Three-index conditions on a few orbitals: CF²⁺, (9e, 8o)

The bond length is set to 1.12 Å. H is the Coulomb Hamiltonian of 9 electrons in the 8 natural orbitals of a ²A₁ CASSCF/cc-pVTZ solution, with 2 inner orbitals (2 a₁) kept full. This finite model is defined by its integrals in double precision, and its lower bounds say nothing about the continuum.

Orbitals (C2v labels; main atomic weights):
1 (a₁): σ on F; F 2s 86%
2 (a₁): σ; F 2p 73%, C 2s 15%
3 (b₁), 4 (b₂): π; F 2p 80%, C 2p 17%
5 (a₁): σ on C; C 2s 61%, C 2p 35%
6 (b₁), 7 (b₂): π*; C 2p 68%, F 2p 15%, non-valence 17%
8 (a₁): σ*; C 2p 34%, F 2p 17%, C 2s 16%, non-valence 22%

The determinant Φ with occupations |22221000⟩ and unpaired spins up lies at −135.9776 hartree. E is H's lowest doublet eigenvalue, in millihartree (mEh) from there, and −E will be called the correlation energy. On which orbitals must T1 and T2′ be imposed to mend the DQG lower bound?

Energy bounds are rounded outwards (lower ones down, upper ones up). The gaps and percentages that follow come from the printed numbers.

⟨H⟩ is linear in the one- and two-electron density matrices (the moments), so its minimum under conditions that every state obeys is a lower bound, here certified in interval arithmetic. The minimizing moments are called the optimum. With annihilators a, occupations n = a†a and their total N, ⟨B†B⟩ ≥ 0 for any linear combination B of monomials aa (D), a†a† (Q) or a†a (G). For aaa (T1) or a†aa (T2), the three-electron terms cancel in ⟨B†B + BB†⟩ ≥ 0. T2′ is ⟨B†B + CC†⟩ ≥ 0, where C is of type a†aa and B adds single annihilators to it. With S_z = S = 1/2, the sum rules are ⟨X(N↑ − 5)⟩ = ⟨X(N↓ − 4)⟩ = ⟨XS₊⟩ = 0 for X = 1 or a†a.

Full CI (616 ²A₁ functions) gives a state Ψ with the leading weights |22221000⟩ 0.945, |22111110⟩ 0.012, |22021200⟩ 0.0075, |22201020⟩ 0.0075, |21121101⟩ 0.0062, |21211011⟩ 0.0062 and occupations 1.998, 1.975, 1.959, 1.959, 1.001, 0.042, 0.042, 0.022. Ψ proves E ≤ −151.552 and is numerically exact, so a lower bound's gap to that is its own slack. DQG gives E ≥ −161.06 in 1.1 s, a gap of 9.508 mEh, or 6.3% of the correlation energy.

Restricted to k orbitals, T1 and T2′ are matrices with one row for each operator, or C(2k,3) + 2k C(2k,2) + 2k rows. The DQG optimum, with (uncertified) occupations 1.997, 1.972, 1.954, 1.954, 1.005, 0.048, 0.048, 0.024, violates them by over 10⁻⁵ on 8 of the 28 pairs, 41 of the 56 triples and 70 of the 70 quadruples of orbitals. An eigenvalue is the least value of a condition's mean square over B with coefficients of norm 1. Each line below adds the conditions on one of the most violated sets to DQG, or on all sets of a size at once, as separate matrices.
orbitals | rows | lowest eigenvalue | E ≥ | DQG gap closed
{5,6} | 32 | −0.0010 | −161.05 | 0.1%
{5,7} | 32 | −0.0010 | −161.05 | 0.1%
{2,5,6} | 116 | −0.0024 | −160.98 | 0.8%
{2,5,7} | 116 | −0.0024 | −160.98 | 0.8%
{2,5,8} | 116 | −0.0019 | −160.84 | 2.3%
{2,3,4,5} | 288 | −0.0029 | −160.92 | 1.5%
{3,5,6,8} | 288 | −0.0027 | −160.85 | 2.2%
{4,5,7,8} | 288 | −0.0027 | −160.85 | 2.2%
{2,3,5,6} | 288 | −0.0026 | −160.72 | 3.6%
all pairs | 896 | – | −161.00 | 0.6%
all triples | 6496 | – | −160.47 | 6.2%

Now grow the best of those quadruples, 2 [σ], 3 [π], 5 [σ on C] and 6 [π*], by adding each time the orbital that exposes the lowest eigenvalue. The DQG optimum violates T1 on the set. For B = a₆↓a₅↓a₅↑ (braces are anticommutators), {B†, B} = n₅↑n₅↓n₆↓ + (1−n₅↑)(1−n₅↓)(1−n₆↓) = 1 − n₅↑ − n₅↓ − n₆↓ + n₅↑n₅↓ + n₅↑n₆↓ + n₅↓n₆↓ has the mean 0.0018 in Ψ, but −0.0010 in that optimum.
The DQG optimum violates T2′ on the set. Take B₁ = a†₃↓a₆↓a₅↑, B₂ = a†₂↓a₅↓a₂↑ and B₃ = a†₂↓a₅↓a₅↑, with {B₁†, B₂} = 0.
rounded mean of | Ψ | DQG
{B₁†, B₁} = (1−n₃↓)n₅↑n₆↓ + n₃↓(1−n₅↑)(1−n₆↓) = n₃↓ − n₃↓n₅↑ − n₃↓n₆↓ + n₅↑n₆↓ | 0.0205 | 0.0192
{B₂†, B₂} = n₂↑(1−n₂↓)n₅↓ + (1−n₂↑)n₂↓(1−n₅↓) | 0.0090 | 0.0097
{B₃†, B₃} = (1−n₂↓)n₅↑n₅↓ + n₂↓(1−n₅↑)(1−n₅↓) | 0.0040 | 0.0022
{B₁†, B₃} = −[n₅↑ + (1−n₅↑)]a†₂↓a†₆↓a₅↓a₃↓ = −a†₂↓a†₆↓a₅↓a₃↓ | 0.0062 | 0.0070
{B₂†, B₃} = [(1−n₂↓)n₅↓ − n₂↓(1−n₅↓)]a†₂↑a₅↑ = −(n₂↓ − n₅↓)a†₂↑a₅↑ | 0.0022 | 0.0033
For B = B₁ + B₂ − 3B₃, the last column gives ⟨B†B + BB†⟩ = 0.0192 + 0.0097 + 9×0.0022 − 6×0.0070 − 6×0.0033 = −0.0131, against 0.0151 in Ψ. With 288 rows on {2,3,5,6} (0.9 s), E ≥ −160.72: 3.6% of the DQG gap is closed.

Adding orbital 1, 4, 7 or 8 would expose an eigenvalue of −0.00096, −0.0023, −0.0021 or −0.0025, so 8 [σ*] is next. The previous optimum violates T1 on the enlarged set. Take B₁ = a₈↑a₅↑a₃↑ and B₂ = a₈↑a₃↑a₂↑.
rounded mean of | Ψ | optimum
{B₁†, B₁} = n₃↑n₅↑n₈↑ + (1−n₃↑)(1−n₅↑)(1−n₈↑) = 1 − n₃↑ − n₅↑ − n₈↑ + n₃↑n₅↑ + n₃↑n₈↑ + n₅↑n₈↑ | 0.0085 | 0.0081
{B₂†, B₂} = n₂↑n₃↑n₈↑ + (1−n₂↑)(1−n₃↑)(1−n₈↑) | 0.0017 | 0.0004
{B₁†, B₂} = −[n₃↑n₈↑ − (1−n₃↑)(1−n₈↑)]a†₅↑a₂↑ = (1 − n₃↑ − n₈↑)a†₅↑a₂↑ | 0.0028 | 0.0030
In the last column the cross term's size exceeds the Cauchy–Schwarz limit √(0.0081×0.0004) = 0.0018. For B = B₁ − 2B₂, ⟨B†B + BB†⟩ = 0.0081 + 4×0.0004 − 4×0.0030 = −0.0023, against 0.0041 in Ψ.
The previous optimum violates T2′ on the enlarged set. Take B₁ = a†₆↑a₈↑a₅↑, B₂ = a†₂↓a₃↓a₂↑ and B₃ = a†₆↑a₈↑a₂↑, with {B₁†, B₂} = 0.
rounded mean of | Ψ | optimum
{B₁†, B₁} = n₅↑(1−n₆↑)n₈↑ + (1−n₅↑)n₆↑(1−n₈↑) = n₆↑ − n₅↑n₆↑ + n₅↑n₈↑ − n₆↑n₈↑ | 0.01050 | 0.01083
{B₂†, B₂} = n₂↑(1−n₂↓)n₃↓ + (1−n₂↑)n₂↓(1−n₃↓) | 0.01094 | 0.01048
{B₃†, B₃} = n₂↑(1−n₆↑)n₈↑ + (1−n₂↑)n₆↑(1−n₈↑) | 0.00288 | 0.00155
{B₁†, B₃} = [(1−n₆↑)n₈↑ − n₆↑(1−n₈↑)]a†₅↑a₂↑ = −(n₆↑ − n₈↑)a†₅↑a₂↑ | −0.00357 | −0.00430
{B₂†, B₃} = [n₂↑ + (1−n₂↑)]a†₃↓a†₆↑a₈↑a₂↓ = a†₃↓a†₆↑a₈↑a₂↓ | 0.00130 | 0.00220
For B = B₁ − B₂ + 3B₃, the last column gives ⟨B†B + BB†⟩ = 0.01083 + 0.01048 + 9×0.00155 − 6×0.00430 − 6×0.00220 = −0.00374, against 0.01814 in Ψ. With 580 rows on {2,3,5,6,8} (1.5 s), E ≥ −159.57: 16% of the DQG gap is closed.

Adding orbital 1, 4 or 7 would expose an eigenvalue of −0.0013, −0.0021 or −0.0023, so 7 [π*] is next. The previous optimum violates T1 on the enlarged set. Take B₁ = a₇↓a₅↓a₂↑ and B₂ = a₇↓a₅↓a₅↑.
rounded mean of | Ψ | optimum
{B₁†, B₁} = n₂↑n₅↓n₇↓ + (1−n₂↑)(1−n₅↓)(1−n₇↓) = 1 − n₂↑ − n₅↓ − n₇↓ + n₂↑n₅↓ + n₂↑n₇↓ + n₅↓n₇↓ | 0.0077 | 0.0078
{B₂†, B₂} = n₅↑n₅↓n₇↓ + (1−n₅↑)(1−n₅↓)(1−n₇↓) | 0.0018 | −0.0006
{B₁†, B₂} = [n₅↓n₇↓ − (1−n₅↓)(1−n₇↓)]a†₂↑a₅↑ = −(1 − n₅↓ − n₇↓)a†₂↑a₅↑ | 0.0021 | 0.0036
The last column's −0.0006 for B₂ is already impossible, and the cross term makes it worse. For B = B₁ − 2B₂, ⟨B†B + BB†⟩ = 0.0078 − 4×0.0006 − 4×0.0036 = −0.0090, against 0.0065 in Ψ.
The previous optimum violates T2′ on the enlarged set. Take B₁ = a†₈↓a₇↓a₂↑, B₂ = a†₇↑a₈↑a₅↑ and B₃ = a†₇↑a₈↑a₂↑, with {B₁†, B₂} = 0.
rounded mean of | Ψ | optimum
{B₁†, B₁} = n₂↑n₇↓(1−n₈↓) + (1−n₂↑)(1−n₇↓)n₈↓ = n₈↓ + n₂↑n₇↓ − n₂↑n₈↓ − n₇↓n₈↓ | 0.01858 | 0.01933
{B₂†, B₂} = n₅↑(1−n₇↑)n₈↑ + (1−n₅↑)n₇↑(1−n₈↑) | 0.01050 | 0.01140
{B₃†, B₃} = n₂↑(1−n₇↑)n₈↑ + (1−n₂↑)n₇↑(1−n₈↑) | 0.00288 | 0.00198
{B₁†, B₃} = [n₂↑ + (1−n₂↑)]a†₇↑a†₇↓a₈↓a₈↑ = a†₇↑a†₇↓a₈↓a₈↑ | 0.00201 | 0.00272
{B₂†, B₃} = [(1−n₇↑)n₈↑ − n₇↑(1−n₈↑)]a†₅↑a₂↑ = −(n₇↑ − n₈↑)a†₅↑a₂↑ | −0.00357 | −0.00487
For B = B₁ − 2B₂ − 5B₃, the last column gives ⟨B†B + BB†⟩ = 0.01933 + 4×0.01140 + 25×0.00198 − 10×0.00272 − 20×0.00487 = −0.01017, against 0.04108 in Ψ. With 1,024 rows on {2,3,5,6,7,8} (1.7 s), E ≥ −158.98: 22% of the DQG gap is closed.

Adding orbital 1 or 4 would expose an eigenvalue of −0.0013 or −0.0035, so 4 [π] is next. With 1,652 rows on {2,3,4,5,6,7,8} (3.7 s), E ≥ −156.62: 47% of the DQG gap is closed.

Orbital 1 [σ on F] comes last. With 2,496 rows on {1,2,3,4,5,6,7,8} (14 s), E ≥ −152.143: 94% of the DQG gap is closed, and 0.591 mEh (0.39% of the correlation energy) is left.